Three quarks of masses 3/2, 2 and 5 with a Coulomb strength of 0.4

In the 3D continuum (ħ = 1), with no exchange symmetry imposed, H = p₁²/3 + p₂²/4 + p₃²/10 + Σ (rᵢⱼ − 0.4/rᵢⱼ). Bound the lowest energy E at zero total momentum.

Final and intermediate bounds are rounded outwards (lower ones down, upper ones up), with their coefficients rounded in the safe direction. Gaps come from the printed numbers.

1. Sharing the kinetic energy. Each of these momenta is conjugate to its pair's separation, and is squared using p₁ + p₂ + p₃ = 0:
k₁₂ = 0.55p₁ − 0.45p₂, k₁₂² = 0.55p₁² + 0.45p₂² − 0.2475p₃²
k₁₃ = 2p₁/3 − p₃/3, k₁₃² = 2p₁²/3 − 2p₂²/9 + p₃²/3
k₂₃ = 2p₂/3 − p₃/3, k₂₃² = −2p₁²/9 + 2p₂²/3 + p₃²/3
The kinetic energy is at least 0.338k₁₂² + 0.303k₁₃² + 0.247k₂₃², term by term:
p₁²: 0.55·0.338 + (2/3)·0.303 − (2/9)·0.247 ≤ 1/3
p₂²: 0.45·0.338 − (2/9)·0.303 + (2/3)·0.247 ≤ 1/4
p₃²: −0.2475·0.338 + (1/3)·0.303 + (1/3)·0.247 ≤ 0.1

2. The pairs. H is at least the sum of three pair Hamiltonians, each its ak² plus its potential. If φu > 0 and Q = r(h − ε)(φu)/φ ≥ 0, then h ≥ ε, by Barta's inequality. The polynomial u is the series solution of Q = 0, cut off and rounded down.
As 0.338 ≥ 1/2.96, pair 12 is at least h/2.96, with h = −∇² − 1.184/r + 2.96r.
ε = 3.15, φ = exp(−3r): Q = −ru″ − (2 − 6r)u′ + (4.816 − 12.15r + 2.96r²)u.
Then u = 1 + 2.408r + 2.315r² + 1.052r³ gives Q ≥ 0.004928r + 0.00784r² + 3.0028r³ − 5.9294r⁴ + 3.1139r⁵ ≥ 0, as 5.9294² ≤ 4·3.0028·3.1139.
As 0.303 ≥ 1/3.31, pair 13 is at least h/3.31, with h = −∇² − 1.324/r + 3.31r.
ε = 3.25, φ = exp(−3.1r): Q = −ru″ − (2 − 6.2r)u′ + (4.876 − 12.86r + 3.31r²)u.
Then u = 1 + 2.43r + 2.34r² + 1.04r³ gives Q ≥ 0.016 + 0.01468r + 0.00604r² + 2.365r³ − 5.629r⁴ + 3.442r⁵ ≥ 0, as 5.629² ≤ 4·2.365·3.442.
As 0.247 ≥ 1/4.05, pair 23 is at least h/4.05, with h = −∇² − 1.62/r + 4.05r.
ε = 3.41, φ = exp(−3.4r): Q = −ru″ − (2 − 6.8r)u′ + (5.18 − 14.97r + 4.05r²)u.
Then u = 1 + 2.59r + 2.676r² + 1.294r³ gives Q ≥ 0.0022r + 0.00498r² + 3.5303r³ − 8.5334r⁴ + 5.2407r⁵ ≥ 0, as 8.5334² ≤ 4·3.5303·5.2407.
So E ≥ 3.15/2.96 + 3.25/3.31 + 3.41/4.05 ≥ 2.888.

3. A Gaussian. Take ψ = exp(−(2r₁₂² + 3r₁₃² + 4r₂₃²)/2), and read its coefficients as conductances, with Laplacian
L = [5, −2, −3; −2, 6, −4; −3, −4, 7].
With node 3 grounded, its inverse is [6, 2; 2, 5]/26.
The resistances Rᵢⱼ are 7 (12), 6 (13) and 5 (23), over 26. Each component of rᵢⱼ has the variance Rᵢⱼ/2, so ⟨r⟩ = 2√(R/π) and ⟨1/r⟩ = 2/√(πR), while ⟨pᵢ²⟩ = 3Lᵢᵢ/2. The kinetic energy is (3/4)(5/(3/2) + 6/2 + 7/5) = 5.8, Σ⟨1/r⟩ = 2√(26/π)·(1/√7 + 1/√6 + 1/√5) ≥ 7.0966, and Σ⟨r⟩ = 2(√7 + √6 + √5)/√(26π) ≤ 1.6224.

4. The upper bound. Stretching that state by t gives ⟨H⟩ ≤ 5.8/t² + 1.6224t − 2.8386/t. At t = 1.63, E ≤ 3.087.

Result: 2.888 ≤ E ≤ 3.087. The gap is 9.1% of the trial state's kinetic energy, 5.8/1.63² ≈ 2.18. Exact pair levels, which guided each ε, would give 2.982, and a basis of Gaussians gives 3.019 (both uncertified).

Second case. With no exchange symmetry imposed, H = p₁²/3 + p₂²/4 + p₃²/10 + Σ (rᵢⱼ − 0.6/rᵢⱼ).

1. Sharing the kinetic energy.
k₁₂ = 0.56p₁ − 0.44p₂, k₁₂² = 0.56p₁² + 0.44p₂² − 0.2464p₃²
k₁₃ = 2p₁/3 − p₃/3, k₁₃² = 2p₁²/3 − 2p₂²/9 + p₃²/3
k₂₃ = 2p₂/3 − p₃/3, k₂₃² = −2p₁²/9 + 2p₂²/3 + p₃²/3
The kinetic energy is at least 0.338k₁₂² + 0.298k₁₃² + 0.251k₂₃², term by term:
p₁²: 0.56·0.338 + (2/3)·0.298 − (2/9)·0.251 ≤ 1/3
p₂²: 0.44·0.338 − (2/9)·0.298 + (2/3)·0.251 ≤ 1/4
p₃²: −0.2464·0.338 + (1/3)·0.298 + (1/3)·0.251 ≤ 0.1

2. The pairs.
As 0.338 ≥ 1/2.96, pair 12 is at least h/2.96, with h = −∇² − 1.776/r + 2.96r.
ε = 2.27, φ = exp(−3.2r): Q = −ru″ − (2 − 6.4r)u′ + (4.624 − 12.51r + 2.96r²)u.
Then u = 1 + 2.31r + 2.15r² + 0.960r³ gives Q ≥ 0.004 + 0.05544r + 0.0035r² + 2.812r³ − 5.646r⁴ + 2.841r⁵ ≥ 0, as 5.646² ≤ 4·2.812·2.841.
As 0.298 ≥ 1/3.36, pair 13 is at least h/3.36, with h = −∇² − 2.016/r + 3.36r.
ε = 2.13, φ = exp(−2.9r): Q = −ru″ − (2 − 5.8r)u′ + (3.784 − 10.54r + 3.36r²)u.
Then u = 1 + 1.892r + 1.265r² gives Q ≥ 0.002928r + 2.8790r² − 6.9760r³ + 4.2504r⁴ ≥ 0, as 6.9760² ≤ 4·2.8790·4.2504.
As 0.251 ≥ 1/3.99, pair 23 is at least h/3.99, with h = −∇² − 2.394/r + 3.99r.
ε = 1.91, φ = exp(−3.1r): Q = −ru″ − (2 − 6.2r)u′ + (3.806 − 11.52r + 3.99r²)u.
Then u = 1 + 1.903r + 1.253r² gives Q ≥ 0.003418r + 2.3735r² − 6.8416r³ + 4.9994r⁴ ≥ 0, as 6.8416² ≤ 4·2.3735·4.9994.
So E ≥ 2.27/2.96 + 2.13/3.36 + 1.91/3.99 ≥ 1.879.

3. A Gaussian. As in the last case.

4. The upper bound. Stretching that state by t gives ⟨H⟩ ≤ 5.8/t² + 1.6224t − 4.2579/t. At t = 1.5, E ≤ 2.173.

Result: 1.879 ≤ E ≤ 2.173. The gap is 11.4% of the trial state's kinetic energy, 5.8/1.5² ≈ 2.58. Exact pair levels would give 1.990, and a basis of Gaussians gives 2.052 (both uncertified).